N–H stretches of 2-aminopropionitrile with 2 quanta

In 2-aminopropionitrile (SMILES CC(N)C#N), with the dihedral C(also bonded to N)–C–N–(lone pair) near 60°, take 2 N–H bonds that share their N atom, namely those of the NH₂ group, and no other motion. With Δrᵢ a bond's extension and Morse parameters a = 2.15 Å⁻¹, let xᵢ = aᵢΔrᵢ ∈ ℝ, pᵢ = −i∂/∂xᵢ and yᵢ = 1 − exp(−xᵢ). Masses, angles and B3LYP/def2-SVP force constants, rounded, give in cm⁻¹

H = 82.9(p₁² + p₂²) − 3.24p₁p₂ + 38000(y₁² + y₂²) − 200y₁y₂.

With eigenvalues E₀ ≤ E₁ ≤ … counted by multiplicity, enclose the cluster E₃ to E₅, in which the bonds share 2 quanta. All claims are about this model, not about experiment.

Bounds, including derived ones and the highest Ritz value, are rounded outwards (lower ones down, upper ones up), and the fraction paid for each cross term is rounded up. Percentages come from the printed numbers.

Uncoupled, the Morse levels are 3549.761(v + ½) − 82.9(v + ½)². In products of those states the cluster's diagonal energies are 10109.9 for |20⟩, |02⟩; 10275.2 for |11⟩. Moving one quantum gives elements such as ⟨20|H|11⟩ = −49.8; for harmonic bonds 1 and 2 with a single quantum it would be −1.62·21.41 − 100/21.41 = −39.4, where 21.41 is √(38000/82.9). The eigenvalues of this block are the usual local-mode estimate, and are not bounds.

To count levels, pay for each cross term out of its two squares (2|ab| ≤ a² + b²). That leaves 0.98 of the pᵢ² terms and 0.997 of the yᵢ² terms, so H is at least a sum of Morse oscillators with levels 3508.809(v + ½) − 81.242(v + ½)². It gives E₃ ≥ 9998.3, which is 83.8 too low. But it has just 6 states with at most 2 quanta, and the lowest of the others, |03⟩, proves E₆ ≥ 13019.7.

That is 2719 above the highest Ritz value in those 6 products, 10301.11, so Temple's inequality, with that Ritz vector's variance, gives E₅ ≥ 10299.93. For the other levels it would divide by spacings inside the cluster. Lehmann's method needs only the outer gap: if (H − λ)(H − 13019.7) is negative on a j-dimensional space, then E_(6−j) > λ. The table gives the distance between Lehmann's and Ritz's bounds before rounding, for three levels and for the widest in the cluster, which is also given relative to the cluster's spread of 218.

quanta in the basis | functions | E₀ | E₃ | E₅ | widest | widest/spread | time
≤ 2 | 6 | 0.0083 | 0.84 | 1.2 | 1.2 | 0.55% | 20 ms
≤ 4 | 15 | 7.6×10⁻⁵ | 0.17 | 0.098 | 0.17 | 0.078% | 20 ms
≤ 6 | 28 | 1.5×10⁻⁶ | 0.0035 | 0.0017 | 0.0035 | 0.0016% | 30 ms
≤ 8 | 45 | 1.0×10⁻⁷ | 0.00011 | 5.2×10⁻⁵ | 0.00011 | 5.0×10⁻⁵% | 30 ms

The best enclosures are 3508.07824 ≤ E₀ ≤ 3508.07825 and the following. The last column is the Ritz state's weight on products with all quanta in one bond, uncertified.

level | enclosure | block's eigenvalue | which is | weight
E₃ | [10082.0920, 10082.0922] | 10082.439 | too high | 0.88
E₄ | [10111.1680, 10111.1682] | 10111.589 | too high | 1.00
E₅ | [10300.5600, 10300.5602] | 10300.994 | too high | 0.12

The same calculation encloses the lower clusters. The lowest 2 levels of a cluster span [73.215, 73.216] with 1 quantum and [29.075, 29.077] with 2. So for these N–H bonds the span provably shrinks from 1 to 2 quanta.

Gaps and ratios use the printed bounds unless stated. Intermediate decimals and uncertified values are each rounded from full precision.